Lower bounds from spin-reflection positivity for an acyclic C₁₁H₁₃ radical in the Pariser–Parr–Pople model

The molecule is C₁₁H₁₃, with the SMILES [CH2]C(=C)C(=CC=C)C(=C)C=C. Its 11 carbons, numbered in that order, have one π orbital each, and the 10 bonds are 1–2–3, 4–5–6–7, 8–9, 10–11, 2–4, 4–8 and 8–10. The Hamiltonian is H = −t Σ hᵢⱼ + U Σ nᵢ↑nᵢ↓ + Σ Vᵢⱼ(nᵢ − 1)(nⱼ − 1), where hᵢⱼ = Σσ (c†ᵢσ cⱼσ + h.c.) hops along a bond. Here t = 2.4 eV and U = 11.26 eV. The geometry is idealized as flat, with bonds of 1.4 Å and 120° angles; 1–2–4–5, 8–4–5–6, 2–4–8–10, 4–5–6–7 and 4–8–10–11 are trans. The last sum has each pair of atoms once. At r Å apart, Vᵢⱼ is Ohno's form U/√(1 + (Ur/14.4)²) rounded to 0.01 eV, which at the shortest distances gives 7.59 eV at 1.40 Å, 5.25 eV at 2.425 Å and 4.68 eV at 2.80 Å.

E(M) is the lowest energy of this finite lattice model with 11 π electrons and Sᶻ = M, that is, with total spin at least M. We certify these energies and the spin gap.

Bounds are rounded outwards (lower ones down, upper ones up), unless marked ≈. Differences and percentages come from the printed numbers.

Atoms 1, 3, 4, 6, 9 and 10 form one sublattice, against five in the other, and we start from half the difference, M = 1/2. Exchange particles and holes for the down spins, with a sign on one sublattice. A state becomes a 462×462 matrix W, indexed by the occupations a of six up electrons and b of six down holes. H acts as L(W) = TW + WT + D∘W, where T is the spinless hopping, ∘ multiplies entries, and D(a, b) = ½Σᵢⱼ Vᵢⱼ(aᵢ − bᵢ)(aⱼ − bⱼ) with Vᵢᵢ = 11.26 eV. Moving one electron from atom 1 to 2 costs D = 11.26 − 7.59 = 3.67 eV. The matrix V has no eigenvalue below 1.73 eV, so the cross term −a·Vb is minus a Gram matrix.

Replacing a Hermitian W by |W| can't raise that term and changes no other, so some lowest state has W₀ ⪰ 0 (Lieb). If W ≻ 0 and L(W) ⪰ eW, then E(1/2) tr(W₀W) = tr(W₀L(W)) ≥ e tr(W₀W). This matrix form of Barta's bound needs only 462×462 factorizations for 213,444 amplitudes. The Hückel levels are ±5.309, ±3.711, ±3.394, ±1.804, ±0.934 and 0 eV. W = 1 has L(W) = 2T, so the lowest six give e ≈ 2×(−15.152) = −30.304 eV. The best determinant found gives −19.85811 eV and a converged Lanczos vector −21.38353 eV. Errors below are measured from the latter, as shares of the correlation energy between the two, 1.52542 eV.

The matrix exp(−βT) is a projected spin-density-wave state, and multiplying its entries by exp(−gD), a Jastrow factor, keeps it positive (β and g are in 1/eV). With tr W² = 1 and δ = 10⁻⁷ added to the diagonal, the largest e and the Rayleigh quotient bracket E(1/2) (a dash is below −100):

β | g = 0 | g = 0.02 | g = 0.05 | g = 0.07 | g = 0.1
0.3 | [−29.5, −19.0] | [−23.7, −18.7] | [−23.2, −18.2] | [−23.5, −17.7] | [−24.0, −16.9]
0.5 | [–, −20.0] | [−66, −20.2] | [−24.5, −20.3] | [−22.30, −20.2] | [−22.9, −19.8]
0.7 | [–, −19.9] | [–, −20.38] | [−38, −20.77] | [−24.5, −20.85] | [−22.9, −20.71]
1.5 | [–, −19.3] | [–, −20.0] | [−66, −20.75] | [−47, −21.02] | [−35, −21.16]
3 | [–, −19.1] | [–, −19.9] | [−92, −20.66] | [−86, −20.96] | [−82, −21.15]
10 | [–, −19.1] | [–, −19.8] | [–, −20.63] | [–, −20.94] | [–, −21.14]

The best lower bound here, at β = 0.5 and g = 0.07, errs by 60%, and the best upper bound, at β = 1.5 and g = 0.1, by 15%. The latter state's own lower bound is worse than that of W = 1. Lanczos vectors grown from W = 1 needn't be positive, so δ is tuned for their lower bounds.

steps | least eigenvalue of W | δ | E(1/2) ≥ | error | E(1/2) ≤ | error
4 | −0.04 | 0.1 | −25.28 | 255% | −17.442 | 258%
8 | −0.01 | 0.1 | −22.75 | 90% | −20.768 | 40%
12 | −0.01 | 0.3 | −25.54 | 272% | −21.262 | 8.0%
16 | −0.008 | 0.1 | −26.70 | 349% | −21.367 | 1.1%
24 | −2×10⁻⁴ | 0.003 | −24.95 | 234% | −21.38328 | 0.016%
32 | −4×10⁻⁵ | 3×10⁻⁴ | −21.58 | 13% | −21.38352 | 0.00066%

After 105 Lanczos steps, W's eigenvalues begin 0.897, 0.252, 0.181, 0.172 and 0.149, and one of the 462 is below 10⁻⁷. With δ = 10⁻⁹ it proves −21.38354 ≤ E(1/2) ≤ −21.38353 eV, in 3.2 s. Other sectors go the same way.

M | size of W | free electrons | E(M) ≥ | E(M) ≤ | E(M) − E(M − 1)
1/2 | 462 | −30.304 | −21.3836 | −21.3835 | –
3/2 | 330 | −28.436 | −20.0224 | −20.0223 | [1.3611, 1.3613]
5/2 | 165 | −24.828 | −17.5098 | −17.5097 | [2.5125, 2.5127]
7/2 | 55 | −18.040 | −12.5992 | −12.5991 | [4.9105, 4.9107]
9/2 | 11 | −10.618 | −7.3109 | −7.3108 | [5.2882, 5.2884]
11/2 | 1 | 0.000 | 0.0000 | 0.0000 | [7.3108, 7.3109]

So the ground state is a doublet, and the lowest state of higher spin is 1.3611 to 1.3613 eV above it, against 1.868 eV for free electrons.